A donor in an oblate valley

The masses along x, y and z are 1, 1 and 0.2. In effective atomic units H = ½p_x² + ½p_y² + 2.5p_z² − 1/r. Enclose E, the second level with L_z = m = 2 and odd parity under z → −z, in the 3D continuum.

Bounds are rounded outwards (lower ones down, upper ones up). Gaps and percentages come from the printed numbers.

Lowering every inverse mass to 1 leaves a Coulomb level with n = 5, so E ≥ −1/(2·1·5²) ≥ −0.02000.

To prove E ≥ ε, show that H − ε has at most one negative eigenvalue. For a share t of the kinetic energy, write H − ε = [t(p² + λ²)/2 − 1/r] + W. The bracket is diagonal in the Sturmians, which are Coulomb functions with the common exponent λ and ⟨1/r⟩ = 1. Its entries are tλn − 1, with n = radial nodes + ℓ + 1, so only the first few are negative. W is a sum of squares ‖Xψ‖². Projecting each Xψ on a few Sturmians can only lower it, and leaves a finite matrix (Bazley–Fox).

Take t = 1, λ = 0.16 and ε = −0.01281, so that W = 2p_z² + 0.00001. Drop the last term, which is positive. Let c₁ to c₉ be ψ's coefficients on (nℓ) = 4f, 5f, 6f, 6h, 7f, 7h, 8f, 8h, 8k. The bracket is nonnegative on all others, and on these it gives
  −0.36c₁² − 0.2c₂² − 0.04c₃² − 0.04c₄² + 0.12c₅² + 0.12c₆² + 0.28c₇² + 0.28c₈² + 0.28c₉².
Projected on n ≤ 7, the term in p_z² adds
  0.4256(c₁ + 0.3453c₂ − (3/128)c₃ − (21√5/64)c₄ − 0.04992c₅ − 0.2471c₆ − 0.02365c₇ − 0.09000c₈)²
  + 0.4688(c₂ + (22√2/75)c₃ + 0.03373c₄ − 0.1446c₅ − 0.7157c₆ − 0.06851c₇ − 0.2607c₈)²
  + 0.4693(c₃ + (2√5/55)c₄ + (√30/20)c₅ + (√15/110)c₆ − (√330/110)c₇ − 0.6284c₈)²
  + 0.5735(c₄ + (7√3/138)c₆ − 0.07877c₈ − 0.8196c₉)²
  + 0.2933(c₅ + (√2/11)c₆ + (2√11/11)c₇ + (√13/11)c₈)²
  + 0.1992(c₆ + (√26/13)c₈ + 0.2073c₉)²
  + 0.1600(c₇)²
  + 0.1600(c₈)²
  + 0.1600(c₉)².
The sum has the diagonal 0.0656, 0.320, 0.510, 0.766, 0.459, 0.595, 0.562, 0.726, 0.834. Eliminating c₉ down to c₁ gives the pivots 0.834, 0.723, 0.543, 0.553, 0.401, 0.474, 0.291, 0.043, −0.243. With only one negative pivot, E ≥ −0.01281.

Now every square is projected on n ≤ N + 1 and ℓ ≤ max ℓ + 1. The upper bound is Rayleigh–Ritz's on n ≤ N, with its own λ, and both are checked in interval arithmetic.
N | max ℓ | functions | λ | t | lower | upper | gap/binding | seconds, given λ
5 | 4 | 2 | 0.15 | 0.99997 | −0.0125 | −0.0085 | 0.37 | 0.07
6 | 5 | 4 | 0.15 | 0.99997 | −0.0119 | −0.0090 | 0.27 | 0.07
8 | 7 | 9 | 0.15 | 0.98 | −0.01106 | −0.01034 | 0.067 | 0.07
10 | 9 | 16 | 0.15 | 0.96 | −0.010837 | −0.010687 | 0.014 | 0.08
13 | 12 | 30 | 0.15 | 0.95 | −0.0107810 | −0.0107676 | 0.0012 | 0.08
17 | 13 | 54 | 0.15 | 0.95 | −0.01077596 | −0.0107741 | 1.7e-4 | 0.1
23 | 15 | 98 | 0.15 | 0.95 | −0.010775327 | −0.01077511 | 2.0e-5 | 0.1
31 | 18 | 168 | 0.15 | 0.95 | −0.0107752624 | −0.010775234 | 2.6e-6 | 0.2
43 | 22 | 310 | 0.15 | 0.95 | −0.01077525377 | −0.01077525320 | 5.3e-8 | 0.3
The binding energy obeys 0.01077525320 ≤ −E ≤ 0.01077525377, and relative gaps use its lower end. The earlier lower bounds fall short of the best upper one by 86% (heaviest mass) and 19% (the worked projection).

At N = 23 and ε = −0.010775327, W = 0.025(p_x² + p_y²) + 2.025p_z² + 0.000087827. Without the term in p_x² + p_y², the bound is −0.01109; without p_z², the bound is −0.0204.

Keeping only the lowest angular momenta, at N = 23 and the same λ, with t searched afresh:
max ℓ | its weight in ψ at N = 43 (uncertified) | lower | upper
3 | 0.8134 | −0.0122 | −0.0085
5 | 0.1513 | −0.01115 | −0.01016
7 | 0.0289 | −0.010860 | −0.01062
9 | 0.0054 | −0.010791 | −0.010745
11 | 9.1e-4 | −0.0107778 | −0.0107698

The best Ritz function's moments (uncertified) are ⟨1/r⟩ ≈ 0.0216, ⟨x² + y²⟩ ≈ 1960, ⟨z²⟩ ≈ 1810, ⟨p_x² + p_y²⟩ ≈ 0.0120 and ⟨p_z²⟩ ≈ 0.00192.

Other levels, bounded the same way:
sector | level | lower | upper | level − E ≥ | ≤
m = 0, even in z | 1 | −0.269355 | −0.269334 | −0.258580 | −0.258558
m = 0, odd in z | 1 | −0.042784 | −0.042782 | −0.032009 | −0.032006
m = 1, even in z | 1 | −0.083655 | −0.083650 | −0.072880 | −0.072874
m = 2, odd in z | 1 | −0.016122 | −0.016121 | −0.005347 | −0.005345

Varying the mass along z:
mass along z | binding at least | at most
0.06 | 0.005915 | 0.005916
0.14 | 0.009142 | 0.009143
0.2 | 0.010775 | 0.010776
0.28 | 0.012458 | 0.012459